Partition function of an Ising spin glass on a Möbius ladder of 7 rungs

Spins σ = ±1 on sites a to n have H = −ΣJσσ′ over 21 bonds.
J = 1: ab, bi, de, dk, gn, hi, ij, kl, mn
J = −1: ah, gh, lm
J = 2: an, bc, ef
J = −2: cd, cj, el, fg, fm, jk
Bound ln Z at kT = 3.

Bounds are rounded outwards (lower ones down, upper ones up), and the gaps between them come from the printed numbers.

As a trial state, keep only the tree an, bc, cd, cj, de, ef, el, fg, fm, gh, gn, hi, jk. Correlations multiply along it, with t₁ = tanh(1/3) = 0.3215 and t₂ = tanh(2/3) = 0.5828, so the other bonds' J⟨σσ⟩ are: ab via ngfedc, t₁²t₂⁵; ah via ng, t₁²t₂; bi via cdefgh, −t₁³t₂⁴; dk via cj, −t₂³; ij via hgfedc, t₁³t₂⁴; kl via jcde, t₁t₂⁴; lm via ef, −t₂³; mn via fg, t₁t₂². Gibbs–Bogoliubov adds (t₁²t₂ + t₁t₂² − 2t₂³ + t₁t₂⁴ + t₁²t₂⁵)/T to 14 ln 2 + 9 ln cosh(2/3) + 4 ln cosh(1/3), so ln Z ≥ 11.728. Retuning the tree's correlations gives 11.765, with gn moving most, to 0.51.

If a random tree contains each bond with probability ρ, then H is the mean of tree models with couplings J/ρ, and convexity bounds ln Z from above. With the two trees
ab, ah, an, bc, cj, de, dk, ef, el, gn, hi, jk, lm
an, bc, bi, cd, ef, el, fg, fm, gh, ij, jk, kl, mn
equally likely, ln Z ≤ 14 ln 2 + 11 ln cosh(2/3) + 2 ln cosh(4/3) ≤ 13.402. Weighting all spanning trees by Π|J| makes ρ = |J| times the effective resistance: it runs from about 0.47 on dk to about 0.77 on an. The unrounded values give 13.332.

Any n sites can hold Σρ ≤ n − 1, and within that limit the best ρ evens out |J|/ρ. Taking the densest part each time, and then contracting it, gives the bonds among c, d, j, k, with Σ|J| = 7 for three tree bonds; then the bonds among e, f, l, m, with Σ|J| = 7 for three tree bonds; then the rest, with Σ|J| = 16 for seven tree bonds. So ln Z ≤ 14 ln 2 + 6 ln cosh(7/9) + 7 ln cosh(16/21) ≤ 13.222, whatever the signs.

Splitting Z by the relative signs of some spins merges them into one, which feels the sum of their fields. Each line bounds one branch's ln Z with its own best ρ, after any constant ΣJσσ′/T among the merged spins.
d = j: field −4c + e + i − k; 13 ln 2 + ln cosh(4/3) + 3 ln cosh(7/9) + 7 ln cosh(5/7) + ln cosh(2/3) ≤ 12.406
d = −j: field e − i + 3k; 13 ln 2 + ln cosh(1) + 3 ln cosh(7/9) + 8 ln cosh(2/3) ≤ 11.933
d = j = b: field a − 2c + e + 2i − k; 12 ln 2 + 3 ln cosh(7/9) + 6 ln cosh(13/18) + 2 ln cosh(2/3) ≤ 11.007
d = j = −b: field −a − 6c + e − k; 12 ln 2 + ln cosh(2) + 3 ln cosh(7/9) + 6 ln cosh(2/3) + ln cosh(1/3) ≤ 11.771
d = −j = b: field a + 2c + e + 3k; 12 ln 2 + ln cosh(1) + 3 ln cosh(7/9) + 4 ln cosh(3/4) + 2 ln cosh(2/3) + ln cosh(1/3) ≤ 11.083
d = −j = −b: field −a − 2c + e − 2i + 3k; 12 ln 2 + ln cosh(1) + 9 ln cosh(7/9) + ln cosh(2/3) ≤ 11.445
The table sums Z over these branches and those of further splits, giving each its own retuned tree for the lower bound. The spins are picked greedily for the upper bound, in an untimed search. Gaps are relative to ln Z − 14 ln 2, which by enumeration is 2.400.
spins merged | ln Z ≥ | ln Z ≤ | gap | time
dj | 11.836 | 12.891 | 44% | 0.2 s
djb | 11.866 | 12.761 | 37% | 0.3 s
djbl | 11.923 | 12.663 | 31% | 0.4 s
djblf | 11.973 | 12.437 | 19% | 0.6 s
djblfn | 12.054 | 12.228 | 7.3% | 0.9 s
djblfnh | 12.103 | 12.104 | 0.042% | 0.2 s

Of seven rings of 4 bonds, abih, bcji, cdkj, delk and efml are frustrated. Enumeration gives the levels −24 (×2), −22 (×2), −20 (×22), −18 (×44), … and ln Z = 12.104. Bethe's choice ρ = 1 gives 12.226, which the bounds already show to be too high. At other temperatures, without branching, ln Z is bounded as follows.
T | tree ≥ | exact | reweighted ≤
12 | 9.84 | 9.87 | 9.95
6 | 10.24 | 10.35 | 10.65
3/2 | 17.42 | 17.80 | 21.28
3/4 | 32.78 | 32.82 | 40.73